The fourth heavy-hole miniband of a GaAs/AlGaAs superlattice with ten layers in 20.7 nm

At zero in-plane momentum, a heavy hole's envelope u(z) has H = −(d/dz) p (d/dz) + V, with p = (38.1/m) meV nm² for a relative mass m. These model layers repeat without end:

layer | material | d (nm) | V (meV) | m
1 | Al0.4Ga0.6As | 1 | 200 | 0.39
2 | GaAs | 2.5 | 0 | 0.35
3 | Al0.4Ga0.6As | 1 | 200 | 0.39
4 | GaAs | 3 | 0 | 0.35
5 | Al0.4Ga0.6As | 1.2 | 200 | 0.39
6 | GaAs | 4 | 0 | 0.35
7 | Al0.4Ga0.6As | 0.5 | 200 | 0.39
8 | GaAs | 2.5 | 0 | 0.35
9 | Al0.4Ga0.6As | 1.5 | 200 | 0.39
10 | GaAs | 3.5 | 0 | 0.35

Enclose miniband 4 for all Bloch vectors, in meV.

All bounds are rounded outwards (lower ones down, upper ones up). Widths, gaps and percentages come from the printed bounds.

A free (Neumann) cut lets u jump, so it can only lower the levels. A hard (Dirichlet) one forces u = 0, and can only raise them. Neither leaves any dependence on the Bloch vector. Cutting all ten interfaces leaves boxes with levels V + p(jπ/d)², from j = 0 if free and j = 1 if hard. Here p ≈ 97.69, 108.857, 97.69, 108.857, 97.69, 108.857, 97.69, 108.857, 97.69, 108.857 and pπ²/d² ≈ 964.2, 171.9, 964.2, 119.4, 669.6, 67.15, 3857, 171.9, 428.5, 87.70. Rounded outwards, the free levels start 0, 0, 0, 0, 0 and the hard ones 68, 88, 120, 172, 172.

Cutting through the middles of layers 1, 3, 5, 7 and 9 leaves five wells.

between layers | lowest free levels ≥ | lowest hard levels ≤
1 and 3 | 43.4 | 90.0, 360.3
3 and 5 | 37.2, 151.1 | 66.5, 265.9
5 and 7 | 21.7, 100.4 | 46.5, 185.8
7 and 9 | 39.1, 184.0 | 93.7
9 and 1 | 32.4, 128.3 | 50.9, 202.9

Sorted, these put miniband 4 in [39.1, 90.0] and miniband 5 above 43.4, which doesn't separate them.

Each level is certified by a count. A layer's solution with end values u and w gives ⟨H − E⟩ = a(u² + w²) − 2buw, where q = √(|E − V|/p), a = pq cot qd and b = pq/sin qd (hyperbolic if E < V). Adding these forms gives an exact Schur complement, a cyclic matrix in which neighbouring interfaces couple by −b (the last by +b if u is antiperiodic). So the levels below E number Σ ⌊qd/π⌋, over layers with E > V, plus that matrix's negative pivots (Wittrick–Williams).

By Floquet theory the bottom of miniband 4 is the fourth antiperiodic level. At E = 62.2, with p and q unrounded in the later columns:

layer | E − V | q | qd | a | b
1 | −137.8 | 1.1877 | 1.188 | 139.81 | 78.01
2 | 62.2 | 0.7559 | 1.890 | −27.17 | 86.66
3 | −137.8 | 1.1877 | 1.188 | 139.81 | 78.01
4 | 62.2 | 0.7559 | 2.268 | −68.88 | 107.31
5 | −137.8 | 1.1877 | 1.425 | 130.27 | 59.22
6 | 62.2 | 0.7559 | 3.024 | −694.24 | 699.10
7 | −137.8 | 1.1877 | 0.594 | 217.83 | 184.36
8 | 62.2 | 0.7559 | 1.890 | −27.17 | 86.66
9 | −137.8 | 1.1877 | 1.781 | 122.80 | 40.21
10 | 62.2 | 0.7559 | 2.646 | −152.09 | 172.92

From the interface before layer 1, the diagonal is −12.28, 112.64, 112.64, 70.93, 61.39, −563.97, −476.41, 190.66, 95.63, −29.29 and the corner entry 172.92. These rounded entries have pivots −12.3, 608, 100, 10.3, −1062, −561, 395, 105, 23.9, 1.9, of the same signs as the exact ones, so the count is 0 + 3 = 3 and the bottom is above 62.2.

The top of miniband 4 is the fourth periodic level. At E = 65.1:

layer | E − V | q | qd | a | b
1 | −134.9 | 1.1751 | 1.175 | 139.00 | 78.37
2 | 65.1 | 0.7733 | 1.933 | −31.93 | 90.03
3 | −134.9 | 1.1751 | 1.175 | 139.00 | 78.37
4 | 65.1 | 0.7733 | 2.320 | −78.29 | 114.96
5 | −134.9 | 1.1751 | 1.410 | 129.35 | 59.60
6 | 65.1 | 0.7733 | 3.093 | −1741.80 | 1743.83
7 | −134.9 | 1.1751 | 0.588 | 217.37 | 184.58
8 | 65.1 | 0.7733 | 1.933 | −31.93 | 90.03
9 | −134.9 | 1.1751 | 1.763 | 121.76 | 40.59
10 | 65.1 | 0.7733 | 2.707 | −181.18 | 199.78

From the interface before layer 1, the diagonal is −42.18, 107.07, 107.07, 60.71, 51.06, −1612.45, −1524.43, 185.44, 89.83, −59.42 and the corner entry −199.78. These rounded entries have pivots −42.2, 253, 75.0, −21.2, 675, −1618, 355, 89.6, −0.67, 166, of the same signs as the exact ones, so the count is 0 + 4 = 4 and the top is below 65.1.

Bisecting on the same count gives the levels for each choice of cut:

cut at | bottom ≥ | top ≤ | excess over the last row's width | time
every interface | 0 | 172 | 6021% | –
every barrier | 39.1 | 90.0 | 1711% | 0.8 s
middle of layer 1 only | 58.30 | 65.07 | 141% | 0.1 s on average
middle of layer 2 only | 62.02 | 65.11 | 10% | –
middle of layer 3 only | 54.7 | 66.1 | 306% | –
middle of layer 4 only | 49.5 | 65.7 | 477% | –
middle of layer 5 only | 61.49 | 65.95 | 59% | –
middle of layer 6 only | 48.7 | 68.8 | 615% | –
middle of layer 7 only | 47.3 | 69.0 | 672% | –
middle of layer 8 only | 61.97 | 68.98 | 149% | –
middle of layer 9 only | 59.28 | 67.26 | 184% | –
middle of layer 10 only | 47.2 | 67.3 | 615% | –
no cut | 62.21 | 65.02 | – | 91 ms

The free cut in layer 7 loses about 15 at the bottom. Adding γu² just after it and subtracting γu² just before it changes nothing in the uncut crystal, but makes the bound 56.79 at γ = 60, 62.21 at γ = 120 and 53.77 at γ = 240 meV nm. These γ are chosen from the uncut crystal's edge state, as about half, once and twice its p(du/dz)/u ≈ 120 there.

With no cut, the bottom is also at most 62.22 and the top at least 65.01, so the width lies in [2.79, 2.81]. Miniband 3 ends in [47.04, 47.05], so the gap below lies in [15.16, 15.18]. Miniband 5 starts in [69.00, 69.01], so the gap above lies in [3.98, 4.00].